Combining N-representability conditions on a budget: 10 electrons in 8 orbitals of malonaldehyde enol with its C4–O5 bond stretched to 3.15 Å

Malonaldehyde enol (C₃H₄O₂, SMILES O=C/C=C\O, with its heavy atoms numbered from the left), with its C4–O5 bond stretched from 1.33 to 3.15 Å. Bond lengths in Å: C3–C4 1.34; C4–H8 1.08. We keep 10 electrons in 8 localized RHF/6-31G orbitals, and freeze the other 28. Filled in the mean field: 1 = sp(O5), 2 = σ(C4–H8), 3 = σ(C4–O5), 4 = p(O5), 5 = π(C3–C4). Empty: 6 = π*(C3–C4), 7 = σ*(C4–O5), 8 = σ*(C4–H8).

H = Σ h_pq E_pq + ½ Σ (pq|rs)(E_pq E_rs − δ_qr E_ps), where E_pq = a_p†a_q + b_p†b_q, and a and b annihilate up and down electrons. Our bounds are for this finite model, defined by these rounded integrals, with h_pq = h_qp, (pq|rs) = (qp|rs) = (rs|pq) and all others zero. Repulsion integrals under 10 were replaced by their mean field. All energies are in millihartree.
h11 = −4672, h22 = −3377, h33 = −3663, h44 = −4138, h55 = −2675, h66 = −2485, h77 = −3421, h88 = −2412, h12 = −5, h13 = −71, h17 = 42, h23 = −64, h27 = −8, h28 = −272, h37 = 466, h38 = 130, h45 = −2, h56 = 391, h78 = −205
(11|11) = 867, (11|22) = 162, (11|33) = 510, (11|44) = 735, (11|55) = 144, (11|66) = 148, (11|77) = 376, (11|88) = 161, (22|22) = 696, (22|33) = 269, (22|44) = 156, (22|55) = 369, (22|66) = 409, (22|77) = 396, (22|88) = 639, (33|33) = 445, (33|44) = 487, (33|55) = 232, (33|66) = 245, (33|77) = 404, (33|88) = 259, (44|44) = 776, (44|55) = 143, (44|66) = 146, (44|77) = 360, (44|88) = 156, (55|55) = 444, (55|66) = 460, (55|77) = 331, (55|88) = 347, (66|66) = 498, (66|77) = 360, (66|88) = 381, (77|77) = 469, (77|88) = 371, (88|88) = 647
(13|13) = 72, (14|14) = 124, (17|17) = 43, (23|23) = 20, (25|25) = 22, (26|26) = 35, (27|27) = 34, (28|28) = 155, (34|34) = 23, (37|37) = 197, (38|38) = 18, (47|47) = 14, (56|56) = 140, (57|57) = 10, (58|58) = 12, (67|67) = 15, (68|68) = 19, (78|78) = 25
(11|23) = 19, (11|28) = 11, (11|37) = −241, (11|38) = −48, (11|56) = −21, (11|78) = 41, (22|13) = 10, (22|17) = −10, (22|23) = −28, (22|27) = −18, (22|28) = 27, (22|37) = 145, (22|38) = 49, (22|56) = −122, (22|78) = −24, (33|13) = 13, (33|17) = −11, (33|23) = 20, (33|27) = 13, (33|28) = 39, (33|37) = −91, (33|38) = −25, (33|56) = −48, (33|78) = 21, (44|23) = 18, (44|28) = 11, (44|37) = −227, (44|38) = −46, (44|56) = −19, (44|78) = 38, (55|28) = 69, (55|37) = 112, (55|78) = −29, (66|28) = 86, (66|37) = 126, (66|78) = −28, (77|13) = 11, (77|17) = −12, (77|23) = 18, (77|27) = 12, (77|28) = 88, (77|37) = 42, (77|56) = −83, (88|23) = −32, (88|27) = −16, (88|28) = −24, (88|37) = 128, (88|38) = 51, (88|56) = −107, (88|78) = −25
(13|17) = −55, (13|18) = −10, (23|27) = 23, (23|28) = 26, (23|78) = 14, (25|26) = −27, (25|58) = 14, (25|68) = −18, (26|58) = −17, (26|68) = 23, (27|78) = 22, (28|37) = 45, (28|38) = −18, (28|56) = −41, (34|47) = −17, (36|67) = 10, (37|38) = 30, (37|56) = −42, (37|78) = −27, (57|67) = −11, (58|68) = −15

What is the best lower bound on the energy E of the lowest singlet that we can find, if the conditions that we add to P, Q and G may cost 4000 in all? The variational 2-RDM (two-electron reduced density matrix) lower bound, or bootstrap, is a semidefinite program. Its unknowns are the one- and two-body moments (expectation values), and it minimizes ⟨H⟩ under conditions that the true state meets. The moments that it finds, the minimizer, need not be those of any state. They can be taken real, and averaged over spin rotations and the changes of orbitals' signs that leave H unchanged. We start with the sum rules ⟨N⟩ = 10, ⟨E_pq N⟩ = 10⟨E_pq⟩ and ⟨S²⟩ = 0, and with ⟨O†O⟩ ≥ 0 for every O that removes two electrons (the P condition), adds two (Q) or moves one (G).

For orbital 1, say, α1 = a1†a1, β1 = b1†b1, α1′ = 1 − α1, n1 = E11, m1 = 2 − n1, S1 is its spin, and z1, s1 and d1 project on zero, single and double occupation. A configuration lists the number of electrons in each orbital. The upper bound comes from a trial state, here the lowest singlet eigenvector, at −21682.717. Its main configurations, with their weights rounded down, are 22222000 68.6%, 22022020 19.6%, 22122010 3.8%, 22220200 2.6%, 22022011 1.9%, 22020220 0.74%. Numbers are computed in floating point unless they are called proved. Proved bounds are rounded outwards. Unproved energies and gains can be off by 1 in their last digit, as we round them so that they add up. Working uses the printed numbers, an expectation value given without working uses the unrounded moments, and a 0 may be a small number rounded.

P, Q and G give −21688.779, which leaves a gap of 6.062. We show a few of the moments, rounded, in units of 10⁻⁴. We mostly pick ones that differ a lot from the trial state's, or that a test below depends on.
moment | meaning | trial state | minimizer
m2n6 | holes in σ(C4–H8) times electrons in π*(C3–C4) | 58 | 184
m3m5 | holes in σ(C4–O5) times holes in π(C3–C4) | 412 | 230
m5n6 | holes in π(C3–C4) times electrons in π*(C3–C4) | 1528 | 1718
m5n7 | holes in π(C3–C4) times electrons in σ*(C4–O5) | 400 | 245
n6n8 | electrons in π*(C3–C4) times electrons in σ*(C4–H8) | 59 | 177
E82² | a pair from σ(C4–H8) to σ*(C4–H8) | −1664 | −1857
E73E65 | electrons from σ(C4–O5) to σ*(C4–O5) and from π(C3–C4) to π*(C3–C4) | 563 | 1076
Against the trial state, the minimizer changes the terms of H that move no electrons by +5.93. Among the others, it saves most on moving two electrons from σ(C4–O5) and π(C3–C4) to π*(C3–C4) and σ*(C4–O5) (−4.31), then a pair from σ(C4–H8) to σ*(C4–H8) (−2.99), then a pair from π(C3–C4) to π*(C3–C4) (−1.94).

Erdahl's T1 condition is ⟨O†O + OO†⟩ ≥ 0 for any sum O of products of three annihilators. The three-body terms cancel. T2 is like T1, but for products of a creator followed by two annihilators. The negative eigenvalues of the whole T1 matrix, over spin orbitals, add up to −1868 in those units, with most weight on products of the orbitals 356 (15%), 278 (12%), 256 (7%) and 378 (6%). Those of T2 add up to −8703, led by 7†56 (5%), 3†28 (3%), 5†28 (3%) and 8†56 (3%).

To find the numbered tests, we scan thousands of simple inequalities at the minimizer, and pick a few that it breaks, favouring short ones with a large estimated gain.

(1) This tests the amplitude for moving two electrons from σ(C4–O5) and π*(C3–C4) to π(C3–C4) and σ*(C4–O5) with the T1 operators u = b3a5a6, v = a5b6a7 and w = a5b5a7, writing (u,v) for ⟨u†v + vu†⟩.
(u,u) = ⟨β3α5α6 + β3′α5′α6′⟩ = ⟨½ n6 + ¼ m3m5 − ¼ m3n6 − ¼ m5n6 − ⅓ S3·S5 − ⅓ S3·S6 + ⅓ S5·S6⟩ = ½(892) + ¼(230) − ¼(333) − ¼(1718) − ⅓(11) − ⅓(−9) + ⅓(−37) = −22.25, which is already impossible
(v,v) = ⟨α5β6α7 + α5′β6′α7′⟩ = ⟨½ m5 − ¼ m5n6 − ¼ m5n7 + ¼ n6n7 − ⅓ S5·S6 + ⅓ S5·S7 − ⅓ S6·S7⟩ = ½(891) − ¼(1718) − ¼(245) + ¼(328) − ⅓(−37) + ⅓(−11) − ⅓(12) ≈ 41
(w,w) = ⟨α5β5α7 + α5′β5′α7′⟩ = ⟨½ n7 + z5 − ½ m5n7⟩ = ½(4819) + 415 − ½(245) = 2702
(u,v) = ⟨−a7†b6†b3a6⟩ = ⟨−⅙ E73n6 − ⅓ E63E76⟩ = −⅙(66) − ⅓(−87) = 18
(u,w) = ⟨−a7†b5†b3a6⟩ = ⟨−⅓ E53E76 − ⅙ E73E56⟩ = −⅓(670) − ⅙(−701) = −106.5
(v,w) = ⟨−b6†b5α5′ + b6†b5α7⟩ = ⟨−½ E65m5 + ⅓ E65n7 + ⅙ E75E67⟩ = −½(−143) + ⅓(484) + ⅙(−150) ≈ 208
For O = 13u − 5v + w, (O,O) = 169(−22.25) + 25(41) + 2702 − 130(18) + 26(−106.5) − 10(208) ≈ −7222, which is impossible. The trial state gives 2181.

(2) An odd number of electrons in σ(C4–O5), π(C3–C4) and π*(C3–C4) leaves a net spin. With Y = m3 + m5 − n6 − 1 and T = S3 + S5 + S6, Y + 2Tz is odd, so its square is at least 1, and averaging over rotations gives 3Y² + 4T² ≥ 3.
⟨Y²⟩ = ⟨1 − m3 − m5 + 3 n6 + 2 z3 + 2 z5 + 2 d6 + 2 m3m5 − 2 m3n6 − 2 m5n6⟩ = 10000 − 5012 − 891 + 3(892) + 2(2279) + 2(415) + 2(421) + 2(230) − 2(333) − 2(1718) = 9361
⟨T²⟩ = ⟨¾ s3 + ¾ s5 + ¾ s6 + 2 S3·S5 + 2 S3·S6 + 2 S5·S6⟩ = ¾(453) + ¾(61) + ¾(50) + 2(11) + 2(−9) + 2(−37) = 353
⟨3Y² + 4T² − 3⟩ = 3(9361) + 4(353) − 30000 = −505, which is impossible. The trial state gives 184.

(3) An odd number of electrons in σ(C4–O5), π(C3–C4) and π*(C3–C4) leaves a net spin. With Y = m3 + m5 − n6 − 1 and T = S3 − S5 − S6, Y + 2Tz is odd, so 3Y² + 4T² ≥ 3.
⟨Y²⟩ = ⟨1 − m3 − m5 + 3 n6 + 2 z3 + 2 z5 + 2 d6 + 2 m3m5 − 2 m3n6 − 2 m5n6⟩ = 10000 − 5012 − 891 + 3(892) + 2(2279) + 2(415) + 2(421) + 2(230) − 2(333) − 2(1718) = 9361
⟨T²⟩ = ⟨¾ s3 + ¾ s5 + ¾ s6 − 2 S3·S5 − 2 S3·S6 + 2 S5·S6⟩ = ¾(453) + ¾(61) + ¾(50) − 2(11) − 2(−9) + 2(−37) = 345
⟨3Y² + 4T² − 3⟩ = 3(9361) + 4(345) − 30000 = −537, which is impossible. The trial state gives 211.

Braces limit O to some orbitals. Three sets in braces give the orbitals for each of O's three factors. Doublet or quartet limits O to that spin. We can ask that a few orbitals have a positive reduced density matrix, with only the electron numbers and spins that the other orbitals can complete. Its higher moments are new unknowns, shared with any other condition on those orbitals.
A condition's cost is its number of Lagrange multipliers: one for an equation or inequality, and r(r + 1)/2 for each spin block with r rows, which makes 6304 for P, Q and G. Its least eigenvalue is that of its matrix at the current minimizer, in the moments' units, with a row for each distinct product of operators. Its gain is the rise in the bound when we add it and solve again. A density matrix has a row for each allowed state. Higher moments are chosen to make the least eigenvalue as large as possible, even where kept conditions share them.
These are the candidates, each tried on its own. Some come from the tests. The others are of types drawn at random, with any orbitals picked from many choices for a large estimated gain, at this minimizer or at the one with another candidate added.
condition | cost | least eigenvalue | gain
(a) (2) for every choice of orbitals | 56 | – | 0.070
(b) density matrix of {3,5,6} | 105 | −3.1 | 0.317
(c) T1 on {3,5,6,7,8} | 875 | −88 | 0.865
(d) density matrix of {2,5,6,8} | 902 | −1.2 | 1.660
(e) T1 on {3,5}{2,5,6,7}{2,3,6,7,8} | 1264 | −83 | 1.525
(f) quartet T2 on {2,3,5,7,8}†{2,5,6,8}{3,5,6,8} | 1275 | −43 | 1.778
(g) doublet T1 on {2,5,8}{6,7,8}{2,3,5,6,8} | 1275 | −74 | 3.053
(h) density matrices of {2,3,7,8} and {2,5,6,8} | 1804 | −1.4 | 3.418

Do the gains add? We try some pairs.
conditions | cost | sum of their gains | gain together
(a) and (c) | 931 | 0.935 | 0.867
(a) and (d) | 958 | 1.730 | 1.691
(a) and (e) | 1320 | 1.595 | 1.531
(a) and (f) | 1331 | 1.848 | 1.789
(b) and (g) | 1380 | 3.370 | 3.290
(b) and (h) | 1909 | 3.735 | 3.744
(c) and (d) | 1777 | 2.525 | 2.361
(c) and (h) | 2679 | 4.283 | 3.744
(d) and (h) | 2706 | 5.078 | 3.418
(e) and (f) | 2539 | 3.303 | 2.564
(f) and (h) | 3079 | 5.196 | 3.671
(g) and (h) | 3079 | 6.471 | 3.824
Of these pairs, (g) and (h) overlap most, by 2.647. (b) and (h) help each other most, by 0.009.

These are all the combinations that fit the budget and leave no room for another candidate.
conditions | cost | sum of their gains | gain together
(a), (b), (c), (d) and (e) | 3202 | 4.437 | 2.929
(a), (b), (c), (d) and (f) | 3213 | 4.690 | 3.199
(a), (b), (c), (d) and (g) | 3213 | 5.965 | 3.697
(a), (b), (c), (d) and (h) | 3742 | 6.330 | 4.014
(a), (b), (c), (e) and (f) | 3575 | 4.555 | 2.795
(a), (b), (c), (e) and (g) | 3575 | 5.830 | 3.603
(a), (b), (c), (f) and (g) | 3586 | 6.083 | 3.748
(a), (b), (d), (e) and (f) | 3602 | 5.350 | 3.225
(a), (b), (d), (e) and (g) | 3602 | 6.625 | 3.685
(a), (b), (d), (f) and (g) | 3613 | 6.878 | 3.821
(a), (b), (e), (f) and (g) | 3975 | 6.743 | 3.775
(a), (b), (e) and (h) | 3229 | 5.330 | 4.050
(a), (b), (f) and (h) | 3240 | 5.583 | 3.892
(a), (b), (g) and (h) | 3240 | 6.858 | 4.193
(a), (c), (e) and (h) | 3999 | 5.878 | 3.829
(c), (f) and (h) | 3954 | 6.061 | 3.852
(c), (g) and (h) | 3954 | 7.336 | 3.966
(d), (e) and (h) | 3970 | 6.603 | 3.820
(d), (f) and (h) | 3981 | 6.856 | 3.671
(d), (g) and (h) | 3981 | 8.131 | 3.824
We keep (a), (b), (g) and (h). Adding up the separate gains would have chosen (d), (g) and (h), and lost 0.369.

The gap is now 1.869. What is still wrong with the minimizer?
moment | meaning | trial state | minimizer
m3m5 | holes in σ(C4–O5) times holes in π(C3–C4) | 412 | 309
m3n6 | holes in σ(C4–O5) times electrons in π*(C3–C4) | 417 | 317
m5n7 | holes in π(C3–C4) times electrons in σ*(C4–O5) | 400 | 305
E65 | an electron from π(C3–C4) to π*(C3–C4) | 568 | 576
E73E65 | electrons from σ(C4–O5) to σ*(C4–O5) and from π(C3–C4) to π*(C3–C4) | 563 | 995
Against the trial state, the minimizer changes the terms of H that move no electrons by +1.39. Among the others, it saves most on moving two electrons from σ(C4–O5) and π(C3–C4) to π*(C3–C4) and σ*(C4–O5) (−3.63).

The negative eigenvalues of T1 add up to −218, led by 367 (17%), 357 (12%), 567 (8%) and 356 (8%). Those of T2 add up to −1396, led by 7†37 (5%), 3†37 (5%), 7†67 (4%) and 7†57 (4%).

T2′ extends T2 by letting each of its two squares add its own single annihilators, on any of the same orbitals, to O.
Leaving out each addition in turn would lose 0.000, 0.369, 0.449 and 0.903. So (2) for every choice of orbitals could now be dropped. For comparison, P, Q and G would leave 1.948 with all of T1 at a cost of 15792, or 0.231 with all of T2′ at a cost of 164856.

For the conditions that we kept, the Lagrange multipliers write H as a constant plus terms with nonnegative expectation values (a sum-of-squares certificate, too long to print). Rounding them and the trial state, checking in exact arithmetic and rounding the result outwards proves −21684.587 ≤ E ≤ −21682.717.
Evaluating the certificate in the trial state shows where the remaining gap is, rounded so as to add up: 0.027 in P, 0.069 in Q, 1.069 in G, 0.116 in the density matrix of {3,5,6}, 0.214 in doublet T1 on {2,5,8}{6,7,8}{2,3,5,6,8} and 0.374 in the density matrices of {2,3,7,8} and {2,5,6,8}. The other condition has under 0.001.